Testing the correlations of four spins 1

Let Cᵢⱼ = ⟨Sᵢ·Sⱼ⟩, with ħ = 1. Does any state have these values?
  (a) C₁₂ = −1.1, C₁₃ = −0.3, C₁₄ = −0.3, C₂₃ = −0.3, C₂₄ = −0.3, C₃₄ = −1.1
  (b) C₁₂ = −0.2, C₁₃ = −1.8, C₁₄ = −0.9, C₂₃ = −0.2, C₂₄ = −2, C₃₄ = −0.2
  (c) C₁₂ = −0.4, C₁₃ = −0.8, C₁₄ = −0.8, C₂₃ = −0.8, C₂₄ = −0.8, C₃₄ = −0.5
  (d) C₁₂ = −0.9, C₁₃ = −0.5, C₁₄ = −0.7, C₂₃ = −0.8, C₂₄ = −0.4, C₃₄ = −0.8

(a) Each lies in a pair's range, [−2, 1]. The total spin S of a group fixes Σ Sᵢ·Sⱼ over its pairs at [S(S+1) − Σ s(s+1)]/2, and two groups with largest spins a ≥ b have a scalar product of at least −b(a + 1). So sums of C have floors, which the tables test on each group of sites.

For three sites, the sum over all pairs is at least (0 − 3·2)/2, at S = 0. The sum from each site in turn to the rest, such as C₁₂ + C₁₃, is at least (−1)·3.
sites | all pairs ≥ −3 | each site with the rest ≥ −3
1 2 3 | −1.7 | −1.4, −1.4, −0.6
1 2 4 | −1.7 | −1.4, −1.4, −0.6
1 3 4 | −1.7 | −0.6, −1.4, −1.4
2 3 4 | −1.7 | −0.6, −1.4, −1.4

For four sites, the sum over all pairs is at least (0 − 4·2)/2, at S = 0. The sum from each site in turn to the rest, such as C₁₂ + C₁₃ + C₁₄, is at least (−1)·4. The three ways of splitting them into two pairs give sums such as C₁₃ + C₁₄ + C₂₃ + C₂₄, of at least (−2)·3.
sites | all pairs ≥ −4 | each site with the rest ≥ −4 | two against two ≥ −6
1 2 3 4 | −3.4 | −1.7, −1.7, −1.7, −1.7 | −1.2, −2.8, −2.8

All pass, which alone proves nothing. They belong to the mixture of 40% (1,2)(3,4), 30% ↓₁↑₂↑₃↓₄ and 30% (1,4)(2,3), where (i,j) is a singlet and an arrow a fully polarized spin.

(b) Each lies in a pair's range, [−2, 1].

sites | all pairs ≥ −3 | each site with the rest ≥ −3
1 2 3 | −2.2 | −2, −0.4, −2
1 2 4 | −3.1 | −1.1, −2.2, −2.9
1 3 4 | −2.9 | −2.7, −2, −1.1
2 3 4 | −2.4 | −2.2, −0.4, −2.2

So no state has them: C₁₂ + C₁₄ + C₂₄ = −0.2 − 0.9 − 2 = −3.1 is 3.3% beyond its floor.

(c) Each lies in a pair's range, [−2, 1].

sites | all pairs ≥ −3 | each site with the rest ≥ −3
1 2 3 | −2 | −1.2, −1.2, −1.6
1 2 4 | −2 | −1.2, −1.2, −1.6
1 3 4 | −2.1 | −1.6, −1.3, −1.3
2 3 4 | −2.1 | −1.6, −1.3, −1.3

For four sites, the sum over all pairs is at least (0 − 4·2)/2, at S = 0. The sum from each site in turn to the rest, such as C₁₂ + C₁₃ + C₁₄, is at least (−1)·4. The three ways of splitting them into two pairs give sums such as C₁₃ + C₁₄ + C₂₃ + C₂₄, of at least (−2)·3.
sites | all pairs ≥ −4 | each site with the rest ≥ −4 | two against two ≥ −6
1 2 3 4 | −4.1 | −2, −2, −2.1, −2.1 | −3.2, −2.5, −2.5

So no state has them: C₁₂ + C₁₃ + C₁₄ + C₂₃ + C₂₄ + C₃₄ = −0.4 − 0.8 − 0.8 − 0.8 − 0.8 − 0.5 = −4.1 is 2.5% beyond its floor.

(d) Each lies in a pair's range, [−2, 1].

sites | all pairs ≥ −3 | each site with the rest ≥ −3
1 2 3 | −2.2 | −1.4, −1.7, −1.3
1 2 4 | −2 | −1.6, −1.3, −1.1
1 3 4 | −2 | −1.2, −1.3, −1.5
2 3 4 | −2 | −1.2, −1.6, −1.2

sites | all pairs ≥ −4 | each site with the rest ≥ −4 | two against two ≥ −6
1 2 3 4 | −4.1 | −2.1, −2.1, −2.1, −1.9 | −2.4, −3.2, −2.6

So no state has them: C₁₂ + C₁₃ + C₁₄ + C₂₃ + C₂₄ + C₃₄ = −0.9 − 0.5 − 0.7 − 0.8 − 0.4 − 0.8 = −4.1 is 2.5% beyond its floor.